A one-dimensional mixture of two Fermi gases with contact repulsion

Spinless particles fill an infinite line, with ħ = 1, total density 1 and pair potentials λc δ(x − x′). We bound the ground-state energy per particle, E, at λ = 0.02, 0.2, 0.5 and 10.

Species | Density | Mass | c with A | c with B
A (fermion) | 0.7 | 1 | – | 2
B (fermion) | 0.3 | 1 | 2 | –

Bounds on E and e(γ) are rounded outwards (lower ones down, upper ones up). Gaps come from the printed numbers.

A Lieb–Liniger gas of density n, inverse mass μ and coupling g has the energy density μn³e(γ)/2, with γ = g/(μn). Here e rises from γ at weak coupling to π²/3, and is enclosed from its integral equation, at the unrounded γ. The lowest state of any symmetry is bosonic, so this is a lower bound for any set of species that share μ and g. Split H into such pieces, where the μ's of those that hold a species add to at most its 1/mass, and the g's of those that hold a pair to at most its λc. The pieces' energies add to a lower bound. Like fermions never meet, so their coupling counts as ∞.

λ | Piece | n | μ | g | γ | e(γ) ≥ | Energy
0.02 | AB | 1 | 0.0057 | 0.04 | 7.02 | 2.0443 | 0.00583
0.02 | A | 0.7 | 0.9943 | ∞ | ∞ | 3.2898 | 0.56098
0.02 | B | 0.3 | 0.9943 | ∞ | ∞ | 3.2898 | 0.04416
So E ≥ 0.6109.
0.2 | AB | 1 | 0.057 | 0.4 | 7.02 | 2.044 | 0.0583
0.2 | A | 0.7 | 0.943 | ∞ | ∞ | 3.289 | 0.5319
0.2 | B | 0.3 | 0.943 | ∞ | ∞ | 3.289 | 0.0419
So E ≥ 0.632.
0.5 | AB | 1 | 0.14 | 1 | 7.14 | 2.058 | 0.1441
0.5 | A | 0.7 | 0.86 | ∞ | ∞ | 3.289 | 0.4851
0.5 | B | 0.3 | 0.86 | ∞ | ∞ | 3.289 | 0.0382
So E ≥ 0.667.
10 | AB | 1 | 1 | 20 | 20.0 | 2.724 | 1.3620
So E ≥ 1.362.

From above, a group of species shares one Lieb–Liniger wavefunction, with μ averaged over its particles and g over its pairs. Groups that overlap are independent, and add the mean field λc n n′ for each two of their species. Separate domains divide the line; n is then the density inside one, and its energy is weighted by its share.

λ | Group | Domain (share) | n | μ | g | γ | e(γ) ≤ | Energy
0.02 | A | 1 (1) | 0.7 | 1 | ∞ | ∞ | 3.290 | 0.56424
0.02 | B | 1 (1) | 0.3 | 1 | ∞ | ∞ | 3.290 | 0.04442
Mean field adds 0.00840, so E ≤ 0.6171.
0.2 | A | 1 (1) | 0.7 | 1 | ∞ | ∞ | 3.290 | 0.5642
0.2 | B | 1 (1) | 0.3 | 1 | ∞ | ∞ | 3.290 | 0.0444
Mean field adds 0.0840, so E ≤ 0.693.
0.5 | A | 1 (1) | 0.7 | 1 | ∞ | ∞ | 3.290 | 0.5642
0.5 | B | 1 (1) | 0.3 | 1 | ∞ | ∞ | 3.290 | 0.0444
Mean field adds 0.2100, so E ≤ 0.819.
10 | A | 1 (0.7) | 1 | 1 | ∞ | ∞ | 3.290 | 1.1515
10 | B | 2 (0.3) | 1 | 1 | ∞ | ∞ | 3.290 | 0.4935
So E ≤ 1.645.

Method | λ = 0.02 | λ = 0.2 | λ = 0.5 | λ = 10
E ≥, pieces of one species (0.02 s per λ) | 0.6086 | 0.608 | 0.608 | 0.608
E ≥, pieces of up to two species (0.02 s) | 0.6109 | 0.632 | 0.667 | 1.362
E ≤, all independent | 0.6171 | 0.693 | 0.819 | 4.809
E ≤, one group | 1.6450 | 1.645 | 1.645 | 1.645
E ≤, all apart | 1.6450 | 1.645 | 1.645 | 1.645
E ≤, best grouping | 0.6171 | 0.693 | 0.819 | 1.645
best gap/upper bound | 1.0% | 8.8% | 19% | 17%